From DQ towards DQG, one inequality at a time: SiBr, (5e, 4o)

The bond length is set to 2.24 Å. H is the Coulomb Hamiltonian of 5 electrons in the 4 natural orbitals of a ²B₂ CASSCF/def2-TZVP solution, with 22 inner orbitals (13 a₁, 1 a₂, 4 b₁, 4 b₂) kept full. This finite model is defined by its integrals in double precision, and its lower bounds say nothing about the continuum.

Orbitals (C2v labels; outer means beyond the valence shells):
1 (b₂), 2 (b₁): Br 4pπ
3 (b₂): Si 3pπ
4 (b₁): partly outer π

The determinant Φ with occupations |2210⟩ and unpaired spins up lies at −2861.3383 hartree. E is H's lowest doublet eigenvalue, in millihartree (mEh) from there, and −E will be called the correlation energy. Starting from the DQ lower bound, how much does each short violated inequality of type G buy?

Energy bounds are rounded outwards (lower ones down, upper ones up). The gaps and percentages that follow come from the printed numbers.

⟨H⟩ is linear in the one- and two-electron density matrices (the moments), so its minimum under conditions that every state obeys is a lower bound, here certified in interval arithmetic. The minimizing moments are called the optimum. With annihilators a, occupations n = a†a and their total N, ⟨B†B⟩ ≥ 0 for any linear combination B of monomials aa (D), a†a† (Q) or a†a (G). With S_z = S = 1/2, the sum rules are ⟨X(N↑ − 3)⟩ = ⟨X(N↓ − 2)⟩ = ⟨XS₊⟩ = 0 for X = 1 or a†a.

Full CI (10 ²B₂ functions) gives a state Ψ with the leading weights |2210⟩ 0.992, |2012⟩ 0.0062, |1121⟩ 0.0015 and occupations 1.998, 1.986, 1.002, 0.014. Ψ proves E ≤ −7.2110 and is numerically exact, so a lower bound's gap to that is its own slack. DQ gives E ≥ −11.47, a gap of 59% of the correlation energy, and DQG gives E ≥ −7.2228 (0.16%, in 0.06 s). Each step below finds a few monomials that expose a violation in the last optimum, imposes the condition on all their combinations (a small block of its matrix), and minimizes again. Progress is given as a share of the way from DQ to DQG. Moments are uncertified, and those of the DQ optimum include the occupations 1.990, 1.982, 1.010, 0.018.

Step 1. The optimum violates G on orbitals 1, 2 [Br 4pπ], 3 [Si 3pπ] and 4 [partly outer π]. Take B₁ = a†₄↑a₂↑, B₂ = a†₃↓a₁↓ and B₃ = a†₂↓a₄↓.
rounded mean of | Ψ | DQ
B₁†B₁ = n₂↑(1−n₄↑) = n₂↑ − n₂↑n₄↑ | 0.993 | 0.991
B₂†B₂ = n₁↓(1−n₃↓) = n₁↓ − n₁↓n₃↓ | 0.998 | 0.990
B₃†B₃ = (1−n₂↓)n₄↓ = n₄↓ − n₂↓n₄↓ | 0.007 | 0.009
B₁†B₂ = a†₂↑a₄↑a†₃↓a₁↓ = −a†₂↑a†₃↓a₄↑a₁↓ | 0.002 | 0.000
B₁†B₃ = a†₂↑a₄↑a†₂↓a₄↓ = a†₂↑a†₂↓a₄↓a₄↑ | −0.078 | −0.094
B₂†B₃ = a†₁↓a₃↓a†₂↓a₄↓ = a†₁↓a†₂↓a₄↓a₃↓ | −0.024 | −0.094
For B = B₁ + B₂ + 8B₃, the last column gives ⟨B†B⟩ = 0.991 + 0.990 + 64×0.009 + 2×0.000 − 16×0.094 − 16×0.094 = −0.451, against 0.811 in Ψ. Then E ≥ −9.22, up by 2.25, and 53% of the way.

Step 2. The optimum violates G on orbitals 1, 2 [Br 4pπ], 3 [Si 3pπ] and 4 [partly outer π]. Take B₁ = a†₄↑a₂↑, B₂ = a†₂↓a₄↓ and B₃ = a†₁↓a₃↓.
rounded mean of | Ψ | after step 1
B₁†B₁ = n₂↑(1−n₄↑) = n₂↑ − n₂↑n₄↑ | 0.993 | 0.992
B₂†B₂ = (1−n₂↓)n₄↓ = n₄↓ − n₂↓n₄↓ | 0.007 | 0.009
B₃†B₃ = (1−n₁↓)n₃↓ = n₃↓ − n₁↓n₃↓ | 0.002 | 0.007
B₁†B₂ = a†₂↑a₄↑a†₂↓a₄↓ = a†₂↑a†₂↓a₄↓a₄↑ | −0.078 | −0.083
B₁†B₃ = a†₂↑a₄↑a†₁↓a₃↓ = a†₁↓a†₂↑a₄↑a₃↓ | −0.029 | −0.078
B₂†B₃ = a†₄↓a₂↓a†₁↓a₃↓ = −a†₁↓a†₄↓a₃↓a₂↓ | 0.002 | −0.005
For B = B₁ + 4B₂ + 4B₃, the last column gives ⟨B†B⟩ = 0.992 + 16×0.009 + 16×0.007 − 8×0.083 − 8×0.078 − 32×0.005 = −0.200, against 0.345 in Ψ. Then E ≥ −9.00, up by 0.22, and 58% of the way.

Step 3. The optimum violates G on orbitals 1, 2 [Br 4pπ], 3 [Si 3pπ] and 4 [partly outer π]. Take B₁ = a†₃↓a₁↓, B₂ = a†₄↓a₂↓ and B₃ = a†₂↑a₄↑.
rounded mean of | Ψ | after step 2
B₁†B₁ = n₁↓(1−n₃↓) = n₁↓ − n₁↓n₃↓ | 0.998 | 0.993
B₂†B₂ = n₂↓(1−n₄↓) = n₂↓ − n₂↓n₄↓ | 0.993 | 0.991
B₃†B₃ = (1−n₂↑)n₄↑ = n₄↑ − n₂↑n₄↑ | 0.007 | 0.006
B₁†B₂ = a†₁↓a₃↓a†₄↓a₂↓ = −a†₁↓a†₄↓a₃↓a₂↓ | 0.002 | 0.004
B₁†B₃ = a†₁↓a₃↓a†₂↑a₄↑ = a†₁↓a†₂↑a₄↑a₃↓ | −0.029 | −0.073
B₂†B₃ = a†₂↓a₄↓a†₂↑a₄↑ = a†₂↑a†₂↓a₄↓a₄↑ | −0.078 | −0.081
For B = B₁ + B₂ + 10B₃, the last column gives ⟨B†B⟩ = 0.993 + 0.991 + 100×0.006 + 2×0.004 − 20×0.073 − 20×0.081 = −0.488, against 0.555 in Ψ. Then E ≥ −7.96, up by 1.04, and 83% of the way.

Step 4. The optimum violates G on orbitals 1, 2 [Br 4pπ], 3 [Si 3pπ] and 4 [partly outer π]. Take B₁ = a†₄↓a₂↓, B₂ = a†₂↑a₄↑ and B₃ = a†₁↓a₃↓.
rounded mean of | Ψ | after step 3
B₁†B₁ = n₂↓(1−n₄↓) = n₂↓ − n₂↓n₄↓ | 0.9931 | 0.9919
B₂†B₂ = (1−n₂↑)n₄↑ = n₄↑ − n₂↑n₄↑ | 0.0071 | 0.0077
B₃†B₃ = (1−n₁↓)n₃↓ = n₃↓ − n₁↓n₃↓ | 0.0015 | 0.0026
B₁†B₂ = a†₂↓a₄↓a†₂↑a₄↑ = a†₂↑a†₂↓a₄↓a₄↑ | −0.0782 | −0.0787
B₁†B₃ = a†₂↓a₄↓a†₁↓a₃↓ = a†₁↓a†₂↓a₄↓a₃↓ | −0.0243 | −0.0431
B₂†B₃ = a†₄↑a₂↑a†₁↓a₃↓ = −a†₁↓a†₄↑a₃↓a₂↑ | 0.0019 | −0.0015
For B = B₁ + 6B₂ + 6B₃, the last column gives ⟨B†B⟩ = 0.9919 + 36×0.0077 + 36×0.0026 − 12×0.0787 − 12×0.0431 − 72×0.0015 = −0.2069, against 0.2095 in Ψ. Then E ≥ −7.89, up by 0.07, and 84% of the way.

Step 5. The optimum violates G on orbitals 2 [Br 4pπ], 3 [Si 3pπ] and 4 [partly outer π]. Take B₁ = a†₃↑a₄↓ and B₂ = a†₃↑a₂↓.
rounded mean of | Ψ | after step 4
B₁†B₁ = (1−n₃↑)n₄↓ = n₄↓ − n₃↑n₄↓ | 0.0000 | 0.0002
B₂†B₂ = n₂↓(1−n₃↑) = n₂↓ − n₂↓n₃↑ | 0.0000 | 0.0000
B₁†B₂ = (1 − n₃↑)a†₄↓a₂↓ | 0.0000 | 0.0010
In the last column B₂ has a mean square of about zero, which by Cauchy–Schwarz leaves no room for such a cross term. For B = B₁ − B₂, ⟨B†B⟩ = 0.0002 + 0.0000 − 2×0.0010 = −0.0018, against 0.0000 in Ψ. Then E ≥ −7.82, up by 0.07, and 86% of the way.

Step 6. The optimum violates G on orbitals 2 [Br 4pπ], 3 [Si 3pπ] and 4 [partly outer π]. Take B₁ = a†₂↑a₃↓ and B₂ = a†₄↑a₃↓.
rounded mean of | Ψ | after step 5
B₁†B₁ = (1−n₂↑)n₃↓ = n₃↓ − n₂↑n₃↓ | 0.0009 | 0.0008
B₂†B₂ = n₃↓(1−n₄↑) = n₃↓ − n₃↓n₄↑ | 0.0006 | 0.0002
B₁†B₂ = −n₃↓a†₄↑a₂↑ | 0.0002 | 0.0011
In the last column the cross term's size exceeds the Cauchy–Schwarz limit √(0.0008×0.0002) = 0.0004. For B = B₁ − B₂, ⟨B†B⟩ = 0.0008 + 0.0002 − 2×0.0011 = −0.0012, against 0.0011 in Ψ. Then E ≥ −7.80, up by 0.02, and 86% of the way.

Step 7. The optimum violates G on orbitals 3 [Si 3pπ] and 4 [partly outer π]. Take B₁ = a†₄↑a₃↓ and B₂ = a†₃↑a₄↓.
rounded mean of | Ψ | after step 6
B₁†B₁ = n₃↓(1−n₄↑) = n₃↓ − n₃↓n₄↑ | 0.0006 | 0.0004
B₂†B₂ = (1−n₃↑)n₄↓ = n₄↓ − n₃↑n₄↓ | 0.0000 | 0.0004
B₁†B₂ = a†₃↓a₄↑a†₃↑a₄↓ = −a†₃↑a†₃↓a₄↓a₄↑ | 0.0000 | 0.0011
In the last column the cross term's size exceeds the Cauchy–Schwarz limit √(0.0004×0.0004) = 0.0004. For B = B₁ − B₂, ⟨B†B⟩ = 0.0004 + 0.0004 − 2×0.0011 = −0.0014, against 0.0006 in Ψ. Then E ≥ −7.79, up by 0.01, and 87% of the way.

Step 8. The optimum violates G on orbitals 1 [Br 4pπ], 3 [Si 3pπ] and 4 [partly outer π]. Take B₁ = a†₄↑a₃↓ and B₂ = a†₁↑a₄↓.
rounded mean of | Ψ | after step 7
B₁†B₁ = n₃↓(1−n₄↑) = n₃↓ − n₃↓n₄↑ | 0.0006 | 0.0004
B₂†B₂ = (1−n₁↑)n₄↓ = n₄↓ − n₁↑n₄↓ | 0.0001 | 0.0001
B₁†B₂ = a†₃↓a₄↑a†₁↑a₄↓ = −a†₁↑a†₃↓a₄↓a₄↑ | 0.0000 | 0.0009
In the last column the cross term's size exceeds the Cauchy–Schwarz limit √(0.0004×0.0001) = 0.0002. For B = B₁ − B₂, ⟨B†B⟩ = 0.0004 + 0.0001 − 2×0.0009 = −0.0013, against 0.0007 in Ψ. Then E ≥ −7.79, with no visible gain.

Step 9. The optimum violates G on orbitals 1, 2 [Br 4pπ], 3 [Si 3pπ] and 4 [partly outer π]. Take B₁ = a†₄↑a₁↓ and B₂ = a†₂↑a₃↓.
rounded mean of | Ψ | after step 8
B₁†B₁ = n₁↓(1−n₄↑) = n₁↓ − n₁↓n₄↑ | 0.9922 | 0.9907
B₂†B₂ = (1−n₂↑)n₃↓ = n₃↓ − n₂↑n₃↓ | 0.0009 | 0.0008
B₁†B₂ = a†₁↓a₄↑a†₂↑a₃↓ = −a†₁↓a†₂↑a₄↑a₃↓ | 0.0293 | 0.0369
In the last column the cross term's size exceeds the Cauchy–Schwarz limit √(0.9907×0.0008) = 0.0282. For B = B₁ − 20B₂, ⟨B†B⟩ = 0.9907 + 400×0.0008 − 40×0.0369 = −0.1653, against 0.1802 in Ψ. Then E ≥ −7.77, up by 0.02, and 87% of the way.

Step 10. The optimum violates G on orbitals 1, 2 [Br 4pπ], 3 [Si 3pπ] and 4 [partly outer π]. Take B₁ = a†₄↑a₁↓, B₂ = a†₂↑a₃↓ and B₃ = a†₁↑a₄↓.
rounded mean of | Ψ | after step 9
B₁†B₁ = n₁↓(1−n₄↑) = n₁↓ − n₁↓n₄↑ | 0.99219 | 0.99113
B₂†B₂ = (1−n₂↑)n₃↓ = n₃↓ − n₂↑n₃↓ | 0.00091 | 0.00130
B₃†B₃ = (1−n₁↑)n₄↓ = n₄↓ − n₁↑n₄↓ | 0.00005 | 0.00012
B₁†B₂ = a†₁↓a₄↑a†₂↑a₃↓ = −a†₁↓a†₂↑a₄↑a₃↓ | 0.02925 | 0.03589
B₁†B₃ = a†₁↓a₄↑a†₁↑a₄↓ = −a†₁↑a†₁↓a₄↓a₄↑ | 0.00725 | 0.01325
B₂†B₃ = a†₃↓a₂↑a†₁↑a₄↓ = −a†₁↑a†₃↓a₄↓a₂↑ | 0.00021 | 0.00011
For B = B₁ − 15B₂ − 16B₃, the last column gives ⟨B†B⟩ = 0.99113 + 225×0.00130 + 256×0.00012 − 30×0.03589 − 32×0.01325 + 480×0.00011 = −0.13355, against 0.20104 in Ψ. Then E ≥ −7.75, up by 0.02, and 88% of the way.

Some later steps, taken in the same way:
step | type | the block's lowest eigenvalue | E ≥ | of the way | gap over −E
15 | G | −0.00025 | −7.70 | 89% | 6.8%
20 | G | −0.00015 | −7.67 | 89% | 6.4%
30 | G | −0.000026 | −7.66 | 90% | 6.2%
35 | G | −0.000004 | −7.65 | 90% | 6.1%

At step 10, withdrawing the block of step 1, 2, 3, 4, 5, 6, 7, 8, 9 or 10 would cost 0.78, 0.07, 0.85, 0.08, 0.01, 0.02, 0.01, under 0.01, under 0.01 or 0.02 mEh. After step 35 the search finds nothing more to add. After step 35, the whole matrix still has an eigenvalue of −0.0026 in G.